Is there a gap in a qubit chain with the moves 010 ↔ 100 and 011 ↔ 101?

Each site of an infinite chain has the states |0⟩, |1⟩, and H = Σhᵢ, where hᵢ acts on 3 consecutive sites as P₁ + P₂ + P₃, with orthogonal projectors on
P₁: |010⟩ − |100⟩
P₂: |011⟩ − |101⟩
P₃: |110⟩
Bound Δ, the infimum of the positive spectrum over all finite defects and domain walls between zero-energy states.

Lower bounds on the levels εₘ are rounded down.

The moves conserve the count N(1). Up to period 3, the repeating patterns on which no term acts are 0 and 1.

On 4 sites, h₁+h₂ splits the strings on which it acts into connected classes:
0010 0100 1000 (and 1 more with this spectrum): [[1,−1,0], [−1,2,−1], [0,−1,1]]/2, eigenvalues 0, 1/2, 3/2
0110 1010 1100: [[3,−1,0], [−1,2,−1], [0,−1,3]]/2, eigenvalues 1/2, 3/2, 2
0111 1011 1101: [[1,−1,0], [−1,2,−1], [0,−1,3]]/2, characteristic polynomial (x − 1)(4x² − 8x + 1), eigenvalues (2 − √3)/2, 1, (2 + √3)/2
1110: 1

On 5 sites, h₁+h₂+h₃ has these classes:
00010 00100 01000 10000 (and 1 more with this spectrum): [[1,−1,0,0], [−1,2,−1,0], [0,−1,2,−1], [0,0,−1,1]]/2, characteristic polynomial x(x − 1)(2x² − 4x + 1), eigenvalues 0, (2 − √2)/2, 1, (2 + √2)/2
00110 01010 01100 10010 10100 11000: [[3,−1,0,0,0,0], [−1,3,−1,−1,0,0], [0,−1,4,0,−1,0], [0,−1,0,2,−1,0], [0,0,−1,−1,3,−1], [0,0,0,0,−1,3]]/2, characteristic polynomial (x − 1)(x − 2)(2x² − 4x + 1)(2x² − 8x + 7), eigenvalues (2 − √2)/2, 1, (4 − √2)/2, (2 + √2)/2, …
00111 01011 01101 10011 10101 11001: [[1,−1,0,0,0,0], [−1,3,−1,−1,0,0], [0,−1,4,0,−1,0], [0,−1,0,2,−1,0], [0,0,−1,−1,3,−1], [0,0,0,0,−1,3]]/2, characteristic polynomial 16x⁶ − 128x⁵ + 392x⁴ − 576x³ + 412x² − 126x + 11, eigenvalues 0.140, 0.520, 1.17, 1.57, …
01110 10110 11010 11100: [[3,−1,0,0], [−1,4,−1,0], [0,−1,4,−1], [0,0,−1,3]]/2, characteristic polynomial (x − 1)(x − 2)(2x² − 8x + 7), eigenvalues 1, (4 − √2)/2, 2, (4 + √2)/2
01111 10111 11011 11101: [[1,−1,0,0], [−1,2,−1,0], [0,−1,4,−1], [0,0,−1,3]]/2, characteristic polynomial (x − 1)(2x³ − 8x² + 8x − 1), eigenvalues 0.145, 1, 1.40, 2.45
11110: 1

Lower bounds. Let εₘ be the least nonzero level of m consecutive terms with open ends. Terms more than 2 apart commute, so their products are ≥ 0, and ‖h‖ ≤ 1. Squaring the block and adding its translates, as Knabe did, then gives Δ ≥ (mεₘ − 2²)/(m − 2), which no length below makes positive. A semidefinite program also looks for a γ for which H² − γH splits into positive m-term pieces and positive distant products, so Δ ≥ γ.
m | largest matrix | εₘ ≥ | in the class of | unknowns in the program | γ | seconds
3 | 6 | 0.1399 | 00111 | 19 | none | 0.02
4 | 10 | 0.1272 | 000111 | 75 | none | 0.02
5 | 20 | 0.1083 | 0000111 | 271 | none | 0.04
6 | 35 | 0.0886 | 00000111 | – | not run | 0.01
7 | 70 | 0.0715 | 000000111 | – | not run | 0.03
8 | 126 | 0.0581 | 0000000111 | – | not run | 0.06
9 | 252 | 0.0478 | 00000000111 | – | not run | 0.2

Upper bounds. H maps a finite defect in such patterns only to other shapes and positions of it, and any positive level among these is at least Δ (z is the Bloch phase per step, tried at ±1). A search of hundreds of defects for low levels gave these examples:
- …111 0 111… only hops, in steps of 1. On it 2H = 4 − z − z⁻¹. At z = 1 this is 1.
- …000 1 000… only hops, in steps of 1. On it 2H = 2 − z − z⁻¹. Its rank is 0 at z = 1 but 1 at z = −1. So a band rises continuously from zero, as about 0.50 times the squared change in wave number.

Hence Δ = 0, and no block of any length could give a positive bound.